18 + 6 unequal charges on the sphere S² with the Coulomb repulsion 1/r

24 classical particles lie on the unit sphere in ℝ³: 18 of kind A with charge q = 1 and 6 of kind B with charge q = 6. A pair at chord distance r has the energy qq′ times 1/r. Enclose the lowest total energy E₀.

Bounds are rounded outwards (lower ones down, upper ones up). Unless stated otherwise, gaps come from the printed bounds.

With t = x·y = 1 − r²/2, two unit charges have f(t) = 1/(2 − 2t)^(1/2). The zonal polynomials of S² are P₁ = t, P₂ = (3t² − 1)/2, P₃ = (5t³ − 3t)/2, P₄ = (35t⁴ − 30t² + 3)/8, … By the addition theorem, Σ_ij z_i z_j P_k(t_ij) ≥ 0 for any weights z.

First take z = q. Then any h = Σ c_k P_k ≤ f with c₁, c₂, … ≥ 0 gives E₀ ≥ [2916c₀ − 234h(1)]/2, as Σq = 54 and Σq² = 234. That is the Delsarte–Yudin problem for M = 162/13 ≈ 12.462 equal particles. If their low multipoles vanished, a particle's partners would have Σ t^j = M⟨t^j⟩ − 1, with the uniform average ⟨t^j⟩, that is −1, 3.1538, −1, 1.4923, −1, 0.7802, … The best h of degree m touches f at the nodes t of their Gauss or Radau rule, with weights w, and proves 117 Σ w f. The table uses the unrounded t and w.
m | t (w) | f(t) | lower bound
1 | −0.087 (11.46) | 0.6781 | 909
2 | −1 (2.79), 7/34 (8.68) | 0.5000, 0.7935 | 968.4
3 | −7/11 (5.39), 2/5 (6.07) | 0.5528, 0.9129 | 997.1
4 | −1 (1.07), −0.433 (5.28), 0.462 (5.11) | 0.5000, 0.5907, 0.9638 | 1003.8
5 | −0.940 (1.45), −0.394 (5.01), 0.468 (5) | 0.5077, 0.5988, 0.9691 | 1004.2

A single h touches f at the same t for all pairs, whatever their charges. Instead give pairs of the kinds a and b their own h_ab = c_ab + Σ G_k[a, b] P_k ≤ f. If the matrices G_k are positive semidefinite, each multipole term T_k = ½ Σ_ij q_i q_j G_k[a_i, a_j] P_k(t_ij) is nonnegative, and E is a constant plus Σ_pairs qq′(f − h_ab) + Σ T_k. A certificate of degree 4, checked in interval arithmetic, is
h_AA = 0.85112 + 0.6404 P₁ + 0.437 P₂ + 0.2879 P₃ + 0.1401 P₄
h_AB = 0.84062 + 0.5529 P₁ + 0.3154 P₂ + 0.1481 P₃ + 0.0448 P₄
h_BB = 0.81374 + 0.4774 P₁ + 0.2277 P₂ + 0.0785 P₃ + 0.0144 P₄
The G_k pass an exact positivity test, with determinants 2.9×10⁻⁵, 2.8×10⁻⁵, 0.00067, 1.0×10⁻⁵. The constant is qq′c_ab for each pair, less ½q² Σ_k G_k[a, a] for each particle:
E₀ ≥ 153 × 0.85112 + 648 × 0.84062 + 540 × 0.81374 − 9 × 1.5054 − 108 × 0.798 = 1014.63012.

Semidefinite programs give the best certificates. The middle columns are the dual optimum's nearest shell with at least 0.05 partners, as t (partners), and are uncertified.
degree | A around A | A around B | B around B | lower bound | seconds
1 | 0.042 (17) | −0.055 (18) | −0.162 (5) | 910 | 0.06
2 | 0.385 (14.09) | 0.25 (12.8) | 0.087 (4.03) | 971.6 | 0.06
4 | 0.727 (7.79) | 0.515 (7.07) | 0.249 (3.03) | 1014.69 | 0.1
6 | 0.817 (4.33) | 0.565 (7.25) | 0.22 (2.8) | 1021.85 | 0.2
8 | 0.841 (2.48) | 0.613 (7.36) | 0.251 (1.38) | 1024.636 | 0.2
13 | 0.839 (2.23) | 0.627 (7.13) | 0.255 (0.98) | 1025.088 | 0.4
22 | 0.841 (2.22) | 0.627 (7.12) | 0.248 (1.05) | 1025.095 | 0.8

The best of 800 numerical descents (point group C1) has its nearest pairs in these ranges (up to four in a row).
pairs | t (partners) | energy of all such pairs
A around A | 0.87 to 0.77 (2.56), 0.48 to 0.29 (3.22), 0.1 to −0.25 (6), −0.36 to −0.65 (2.78) | 128.8782
A around B | 0.67 to 0.6 (6.33), 0.42 to 0.41 (0.33), 0.34 to 0.15 (2.33), 0.09 to 0.07 (0.33) | 532.7352
B around B | 0.31 to 0.25 (1), −0.05 to −0.14 (3), −0.95 to −0.97 (1) | 363.9918
So 1025.095 ≤ E₀ ≤ 1025.606. Relative to the correlation energy (the 315.4 saved over random positions), the gap is 6.8% with a single h of degree 5, and with matrices 37% at degree 1, 17% at 2, 3.5% at 4, 1.2% at 6, 0.31% at 8, 0.16% at 13 and 0.16% at 22.

From unrounded values, the last gap comes from f − h on AB pairs (24%), T₈ (11%), f − h on AA pairs (9%), T₉ (8%) and other terms, each no larger (48% in all). In the degree-22 certificate, the top eigenvectors of G₁, G₂, …, times the charges, weight a B 4.85, 3.81, 2.66, 1.5, 0.41, −0.53, −1.2, −1.47 times as much as an A, against the charge ratio 6.